Lower bounds from smaller clusters, for charges (−1, −2, +6, −3) of masses (2, 1.5, 1, 1)

Four point charges move in continuous three-dimensional space, with H = Σ pᵢ²/2mᵢ + Σᵢ<ⱼ qᵢqⱼ/rᵢⱼ and ħ = 1. Particles 1 to 4 have charges −1, −2, +6, −3 and masses 2, 1.5, 1, 1. E is the bottom of the spectrum, at zero total momentum. Labels such as 13 name groups of particles. Bound E by splitting H.

Bounds are rounded outwards (lower ones down, upper ones up), with each ν in the sums over pairs rounded down. Gaps, and percentages of them, come from the printed numbers.

If H is split into pieces, E is at least the sum of their ground energies. An attraction −g/r with kinetic energy νk²/2, where the momentum k is conjugate to the separation, has the ground energy −g²/(2ν). An isolated pair has ν = 1/mᵢ + 1/mⱼ:
attracting pairs | g | ν | energy alone
13 | 6 | 1.5 | −12
23 | 12 | 5/3 | −43.2
34 | 18 | 2 | −81

Drop the repulsions (12, 14, 24) and divide each particle's kinetic energy equally among its attractions. Rounded down, the pairs get ν₁₃ = 5/6; ν₂₃ = 1; ν₃₄ = 4/3, so E ≥ −½[36/(5/6) + 144/1 + 324/(4/3)] = −215.10. Better, particle 3 gives 0.03 to 13, 0.39 to 23 and 0.58 to 34. Then ν₁₃ = 0.53; ν₂₃ = 1.056; ν₃₄ = 1.58, and E ≥ −½[36/0.53 + 144/1.056 + 324/1.58] ≥ −204.68.

At zero total momentum p₁ can be eliminated, and any combination Σcₙpₙ with cⱼ − cᵢ = 1 (and c₁ = 0) is conjugate to the separation of i and j. A semidefinite program picks
k₁₃ = 0.8p₂ + p₃ + 0.853p₄, ν₁₃ = 1.006
k₂₃ = −0.602p₂ + 0.398p₃ + 0.147p₄, ν₂₃ = 1.427
k₃₄ = −0.052p₂ − 0.376p₃ + 0.624p₄, ν₃₄ = 1.886
To three decimals, Σνk² is 1.166p₂² + 1.499p₃² + 1.497p₄² + p₂·p₃ + 0.998p₂·p₄ + 0.998p₃·p₄, and twice the kinetic energy is 1.167p₂² + 1.5p₃² + 1.5p₄² + p₂·p₃ + p₂·p₄ + p₃·p₄. Unrounded, the latter minus the former is positive semidefinite. So E ≥ −½[36/1.006 + 144/1.427 + 324/1.886] ≥ −154.25.

A triple can also keep part of a repulsion. Each takes a positive part of the kinetic form, which fixes its three ν (rounded here, with their shares of the isolated values; the rest of each is spent in triples that lack that pair). Its energy is at least inf (hφ)/φ for its Hamiltonian h and any φ > 0 (Barta). Here log φ is a polynomial of 255 terms in compactified distances, and Bernstein expansions verify the infimum. With optimized shares:
123: potential −2.28/r₁₃ − 2.4/r₂₃ + 2/r₁₂, with ν₁₃ = 0.4874 (32%), ν₂₃ = 0.3782 (23%), ν₁₂ = 0.2410 (21%). Its pair 23 alone would have −7.615, and the triple is above −8.001.
134: potential −3.72/r₁₃ − 3.42/r₃₄ + 3/r₁₄, with ν₁₃ = 0.6749 (45%), ν₃₄ = 0.3871 (19%), ν₁₄ = 0.4455 (30%). Its pair 34 alone would have −15.11, and the triple is above −16.037.
234: potential −9.6/r₂₃ − 14.58/r₃₄ + 6/r₂₄, with ν₂₃ = 1.266 (76%), ν₃₄ = 1.608 (80%), ν₂₄ = 1.139 (68%). Its pair 34 alone would have −66.10, and the triple is above −77.794.
So E ≥ −8.001 − 16.037 − 77.794 ≥ −101.84.

From above, 200 correlated Gaussians give E ≤ −100.80, in ball arithmetic. Relative to that energy:
pieces | E ≥ | gap | seconds
pairs, equal shares | −215.10 | 113% | –
pairs, tuned shares | −204.68 | 103% | –
pairs, mixed momenta | −154.25 | 53% | 0.04
triples | −101.84 | 1.0% | 69
Thus −101.84 ≤ E ≤ −100.80, from the row for triples. Triples close 98% of the gap that pairs leave.

The rest is uncertified. The triples' own trial energies add up to −101.56, so up to about 27% of their gap comes from bounding them, and the rest from the splitting. With the repulsions dropped, the best triples would give about −152. In the Gaussian state the repulsion is 3.26 (12), 5.13 (14) and 26.6 (24), or 65% of the pairs' gap of 53.45. Each triple's mean in that state exceeds its bound. The last column is the loss, relative to |E|, of the best splitting without that triple and its copies.
triple | mean | excess, over all copies | loss without it
123 | −7.701 | 0.300 | 5.2%
134 | −15.624 | 0.413 | 9.4%
234 | −77.484 | 0.310 | 33%

The relaxations' optimal ⟨1/r⟩, beside the Gaussian state's:
pairs | coupling | pairs' optimum | triples' optimum | Gaussians
12 | +2 | dropped | 1.8 | 1.63
13 | −6 | 5.96 | 2.3 | 1.81
14 | +3 | dropped | 2.0 | 1.71
23 | −12 | 8.41 | 6.0 | 5.96
24 | +6 | dropped | 4.4 | 4.44
34 | −18 | 9.54 | 8.5 | 8.57